The hyperfine ground state of a metal ion with 14 nuclei

A spin 3/2, S₁, has H = Σ A S₁·I (model values, MHz) with 1 × ⁵⁹Co (I = 7/2, A = 60), 1 × ¹⁹F (I = 1/2, A = 15), 6 × ¹H (I = 1/2, A = 1) and 6 × ¹⁹F (I = 1/2, A = −8). Bound the lowest energy E₀.

Bounds are rounded outwards (lower ones down, upper ones up), term by term in the sums for δ. Errors come from the printed bounds.

E₀ is at least the sum of the minima of H's parts, and for spins a ≤ b a dot product lies between −a(b+1) and ab. Nucleus by nucleus, E₀ ≥ −60×(3/2)×(7/2 + 1) − 15×(1/2)×(3/2 + 1) − 6×1×(1/2)×(3/2 + 1) − 6×8×(3/2)×(1/2) = −467.25.

Call the groups' total spins S₂ to S₅. A star of bonds has no sign problem, so by Perron–Frobenius the ground state has each at its largest size, K = 7/2 for S₂, 1/2 for S₃, 6×1/2 = 3 for S₄ and 6×1/2 = 3 for S₅. Lieb–Mattis gives its total spin, S = |7/2 + 1/2 + 3 − 3 − 3/2| = 5/2. The collinear state gives E₀ ≤ −(3/2)×(60×7/2 + 15×1/2 + 1×3 + 8×3) = −366.75, and group by group E₀ ≥ −60×(3/2)×(7/2 + 1) − 15×(1/2)×(3/2 + 1) − 1×(3/2)×(3 + 1) − 8×(3/2)×3 = −465.75.

Slice the couplings into nested layers, each with one coupling to a sum of spins S(…):
  45 S₁·S₂ ≥ −45×(3/2)×(7/2 + 1) = −303.75
  14 S₁·S(2,3) ≥ −14×(3/2)×(4 + 1) = −105
  S₁·S(2,3,4) ≥ −1×(3/2)×(7 + 1) = −12
  −8 S₁·S₅ ≥ −8×(3/2)×3 = −36
So E₀ ≥ −456.75.

The negative couplings give at least −36, and the positive ones can be treated better. Split S₁ into 3 spins 1/2, and minimize each alone. For spin 1/2 and A > 0 the ground state has every group up and the central spin down, mixed with single flip-flops. Its energy is −ΣAK/2 − δ, where the secular equation reads δ = Σ A²K/(2ΣAK + 2δ − A). Here 2ΣAK = 441 and A²K = 60²×7/2 = 12600, 15²×1/2 = 112.5, 1²×3 = 3. The right side falls with δ, so upper and lower bounds alternate, starting from half the largest A:
  δ ≤ 30 gives δ ≥ 12600/441 + 112.5/486 + 3/500 ≥ 28.57 + 0.23 + 0.006 = 28.806
  δ ≥ 28.806 gives δ ≤ 12600/438.612 + 112.5/483.612 + 3/497.612 ≤ 28.73 + 0.24 + 0.007 = 28.977
So E₀ ≥ −36 − 3×(441/4 + 28.977) = −453.681.

From above, couple spins of sizes a and b to c (a ⊗ b → c), step by step. In a coupled state Sᵢ acts as gᵢS(X) (projection theorem), with g = 1 at first. Joining X to Y adds the energy G times the product S(X)·S(Y), where G = Σ A gᵢgⱼ over the bonds between them:
  S₁ with S₂, 3/2 ⊗ 7/2 → 2: product (6 − 3.75 − 15.75)/2 = −6.75, G = 60, energy −405; g scales by (3.75 − 6.75)/6 = −1/2 and 3/2.
  S(1,2) with S₃, 2 ⊗ 1/2 → 5/2: product (8.75 − 6 − 0.75)/2 = 1, G = 15×(−1/2) = −7.5, energy −7.5; g scales by (6 + 1)/8.75 = 4/5 and 1/5.
  S(1,2,3) with S₅, 5/2 ⊗ 3 → 1/2: product (0.75 − 8.75 − 12)/2 = −10, G = −8×(−2/5) = 3.2, energy −32; g scales by (8.75 − 10)/0.75 = −5/3 and 8/3.
  S(1,2,3,5) with S₄, 1/2 ⊗ 3 → 5/2: product (8.75 − 0.75 − 12)/2 = −2, G = 1×(2/3) = 2/3, energy −4/3.
So E₀ ≤ −405 − 7.5 − 32 − 4/3 = −2675/6, with S = 5/2.

Diagonalizing 261 states certifies −449.54 ≤ E₀ ≤ −449.53 MHz. Measured from the upper end, and relative to the 82.78 that it gains below the collinear state, the errors are 21% for nuclei, 20% for groups, 8.7% for layers, 5.0% for δ and 4.5% for the coupled state. At total Sᶻ = 5/2, ⟨Sᶻ⟩ ≈ −0.636 for S₁, 1.739 for S₂, 0.290 for S₃, 2.809 for S₄ and −1.703 for S₅, which add up to it apart from rounding.